Choosing moments to bound the energy of a 12-site piece of the triangular lattice in the Hubbard model

The sites, with one orbital each, lie on a triangular grid:

 1   2   3   4
   5       6   7   8
         9      10
          11  12

The 16 nearest-neighbour bonds are 1–2–3–4, 6–7–8, 11–12, 1–5, 2–5, 3–6, 4–6, 4–7, 6–9, 7–10, 8–10, 9–11 and 10–12. The Hamiltonian is H = −t Σ hᵢⱼ + U Σ nᵢ↑nᵢ↓, where hᵢⱼ = Σσ (c†ᵢσ cⱼσ + h.c.) hops along a bond. Here t = 1 and U = 4, so energies are in units of t.

E₀ is the lowest energy of this finite lattice model with 10 electrons. Which of 12 families of constraints raise a lower bound on it most?

Bounds are rounded outwards (lower ones down, upper ones up), and in the table of candidates, shares between 1.5% and 2% are rounded down. Unless stated otherwise, gaps and percentages come from the printed numbers.

The one-electron levels are −3.036, −2.183, −1.688, −1.414, −0.328, 0.308, 0.733, 1, 1.273, 1.414, 1.719 and 2.202, so 10 free electrons close a shell below a gap of 0.636, at a total of −17.30. With the interaction, the best determinant found, which breaks spin symmetry with |n↑ − n↓| up to 0.73, gives E₀ ≤ −9.545, and a Lanczos vector of spin 0 over 627,264 determinants gives E₀ ≤ −11.267. Their difference, 1.722, serves as the correlation energy.

A ground state makes the matrix ⟨A†B⟩ positive semidefinite for A, B in any list of operators, and has ⟨A†(Σnᵢ − 10)⟩ = 0, so the least ⟨H⟩ under these conditions is a lower bound. The first list has 1, cᵢσ, nᵢ, nᵢ↑nᵢ↓, cᵢ↑cᵢ↓, the spins Sᵢ and their adjoints. Averaging over spin rotations and the symmetry (1↔5) leaves 413 unknown moments, and the bound is −17.265. No state has the optimal moments found. They make site 12 empty, single and double with probabilities p₀ = 0.000, p₁ = 1.000 and p₂ = 0.000, for which Cauchy–Schwarz limits √(⟨h₁₀,₁₂⟩² + ⟨h₁₁,₁₂⟩²) to √(8p₁)(√p₀ + √p₂) = 0.00, yet they have √(1.162² + 1.317²) = 1.76.

At site 2 the equations of motion are
  [c₂↑, H] = −c₁↑ − c₃↑ − c₅↑ + 4n₂↓c₂↑,
  [n₂↓c₂↑, H] = 4n₂↓c₂↑ − (n₂↓c₁↑ − S⁻₂c₁↓ + c†₁↓c₂↑c₂↓) − (n₂↓c₃↑ − S⁻₂c₃↓ + c†₃↓c₂↑c₂↓) − (n₂↓c₅↑ − S⁻₂c₅↓ + c†₅↓c₂↑c₂↓).
They suggest some of these 12 candidates, each taken together with adjoints, spin-rotated images and i ↔ j:
- Hubbard operators: nᵢ↓cᵢ↑ on the 12 sites
- spin-flip hops: c†ᵢ↑cⱼ↓ on the 16 bonds
- singlet pairs: cᵢ↑cⱼ↓ − cᵢ↓cⱼ↑ on the 16 bonds
- spin-dressed electrons: Sᶻᵢcⱼ↑ + S⁻ᵢcⱼ↓ on the 16 bonds
- charge-dressed electrons: nᵢcⱼ↑ on the 16 bonds
- pair-dressed holes: c†ⱼ↓cᵢ↑cᵢ↓ on the 16 bonds
- exchange operators: Sᵢ·Sⱼ on the 16 bonds
- assisted hops: Σσ (nᵢ,−σ − ½)c†ᵢσ cⱼσ on the 16 bonds
- distant spin dressings: Sᶻᵢcₖ↑ + S⁻ᵢcₖ↓ on the 17 pairs i, k two bonds apart
- distant pair dressings: c†ₖ↓cᵢ↑cᵢ↓ on the 17 pairs i, k two bonds apart
- two-site density matrices: ρ ⪰ 0 on the 16 bonds
- three-site density matrices: ρ ⪰ 0 on the 22 connected triples

Each round tries every candidate left. The table gives the share of the remaining gap that it closes, and the best is kept. A row ends when its family is kept, and too large means over 3500 moments. Nothing tried in round 5 reaches 2%, so we stop there. Figures for sets whose bounds aren't printed use unrounded values.

candidate | round 1 | round 2 | round 3 | round 4 | round 5
Hubbard operators | 80%
spin-flip hops | 1% | 0% | 2% | 0.2% | 0.1%
singlet pairs | 35% | 0.2% | 0% | 0% | 0%
spin-dressed electrons | 0% | 60%
charge-dressed electrons | 38% | 20% | 16% | too large | too large
pair-dressed holes | 45% | 6% | 10% | too large | too large
exchange operators | 0% | 0% | 0.1% | <0.1% | <0.1%
assisted hops | 45% | 5% | 2% | too large | too large
distant spin dressings | 0% | 30% | 31%
distant pair dressings | 1.5% | 6% | 4% | too large | too large
two-site density matrices | 35% | 8% | 2% | 2%
three-site density matrices | 68% | 40% | 22% | too large | too large

round | added | moments | largest block | seconds for the kept set | E₀ ≥ | gap/correlation energy
1 | Hubbard operators | 580 | 22 | 0.2 | −12.449 | 69%
2 | spin-dressed electrons | 1457 | 51 | 1.0 | −11.742 | 28%
3 | distant spin dressings | 3160 | 83 | 9.1 | −11.594 | 19%
4 | two-site density matrices | 3160 | 83 | 12 | −11.587 | 19%

The spin-dressed electrons work together with the Hubbard operators: they raise the bound by under 0.001 in round 1, but by 0.707 in round 2. Once the Hubbard operators are in, the gain from three-site density matrices falls from 4.066 to 0.469. Leaving one family out of the final set multiplies its gap by 7.9 (Hubbard operators), 2.5 (spin-dressed electrons), 1.45 (distant spin dressings) and 1.02 (two-site density matrices).

Here are some uncertified moments of the optima found, beside the symmetry-averaged trial state's. Spin correlations are left out where the energy needn't fix them yet.

moment | round 1 | round 2 | round 4 | trial state
⟨n₁⟩ | 0.794 | 0.766 | 0.771 | 0.759
⟨n₂⟩ | 0.816 | 0.778 | 0.776 | 0.757
⟨n₃⟩ | 0.834 | 0.884 | 0.878 | 0.883
⟨n₄⟩ | 0.815 | 0.767 | 0.768 | 0.757
⟨n₆⟩ | 0.808 | 0.797 | 0.799 | 0.808
⟨n₁↑n₁↓⟩ | 0.054 | 0.053 | 0.054 | 0.055
⟨n₂↑n₂↓⟩ | 0.065 | 0.067 | 0.068 | 0.071
⟨n₃↑n₃↓⟩ | 0.043 | 0.074 | 0.076 | 0.085
⟨n₄↑n₄↓⟩ | 0.053 | 0.054 | 0.058 | 0.062
⟨n₆↑n₆↓⟩ | 0.068 | 0.074 | 0.077 | 0.088
⟨h₁₂⟩ | 0.986 | 0.965 | 0.962 | 0.979
⟨h₁₅⟩ | 1.270 | 1.271 | 1.264 | 1.291
⟨h₂₃⟩ | 0.875 | 0.869 | 0.864 | 0.836
⟨h₃₄⟩ | 0.916 | 0.951 | 0.977 | 1.050
⟨h₃₆⟩ | 0.728 | 0.582 | 0.563 | 0.483
⟨S₁·S₂⟩ | – | −0.144 | −0.142 | −0.137
⟨S₁·S₅⟩ | – | −0.337 | −0.335 | −0.327
⟨S₂·S₃⟩ | – | −0.116 | −0.108 | −0.107
⟨S₃·S₄⟩ | – | −0.239 | −0.230 | −0.251

The mean occupations per one-electron orbital, each rounded on its own, are:

level | round 1 | round 2 | round 4 | trial state
−3.036 | 1.953 | 1.903 | 1.897 | 1.900
−2.183 | 1.920 | 1.869 | 1.866 | 1.864
−1.688 | 1.863 | 1.829 | 1.837 | 1.838
−1.414 | 1.768 | 1.793 | 1.795 | 1.798
−0.328 | 1.130 | 1.460 | 1.487 | 1.599
0.308 | 0.634 | 0.493 | 0.451 | 0.322
0.733 | 0.311 | 0.181 | 0.150 | 0.144
1.000 | 0.159 | 0.130 | 0.139 | 0.113
1.273 | 0.137 | 0.080 | 0.079 | 0.086
1.414 | 0.119 | 0.102 | 0.111 | 0.132
1.719 | 0.005 | 0.096 | 0.111 | 0.119
2.202 | 0.0004 | 0.062 | 0.078 | 0.085

With the multipliers checked in interval arithmetic, the families kept give −11.587 ≤ E₀ ≤ −11.267. For other values of U, here is the bracket with the first list and Hubbard operators, and the share of it that one more family closes. Families that would need 1800 moments or more in the original model are left out.

U | −8 | −2 | 1 | 2 | 8 | 16
E₀ ≤ | −45.024 | −22.327 | −15.311 | −13.659 | −8.838 | −7.140
E₀ ≥ | −46.278 | −22.770 | −15.486 | −14.197 | −10.542 | −9.006
spin-flip hops | 0% | <0.1% | 0% | 0% | 0% | 0%
singlet pairs | 0% | 0% | 0% | 0% | 1% | 1%
spin-dressed electrons | 12% | 33% | 64% | 64% | 57% | 58%
charge-dressed electrons | 34% | 34% | 31% | 25% | 21% | 30%
pair-dressed holes | 15% | 15% | 15% | 11% | 4% | 3%
exchange operators | 0% | 0% | 0% | 0% | 0% | 0%
distant spin dressings | 4% | 21% | 38% | 33% | 32% | 33%
distant pair dressings | 6% | 14% | 14% | 9% | 5% | 4%
two-site density matrices | 2% | 1% | 0.3% | 2% | 20% | 37%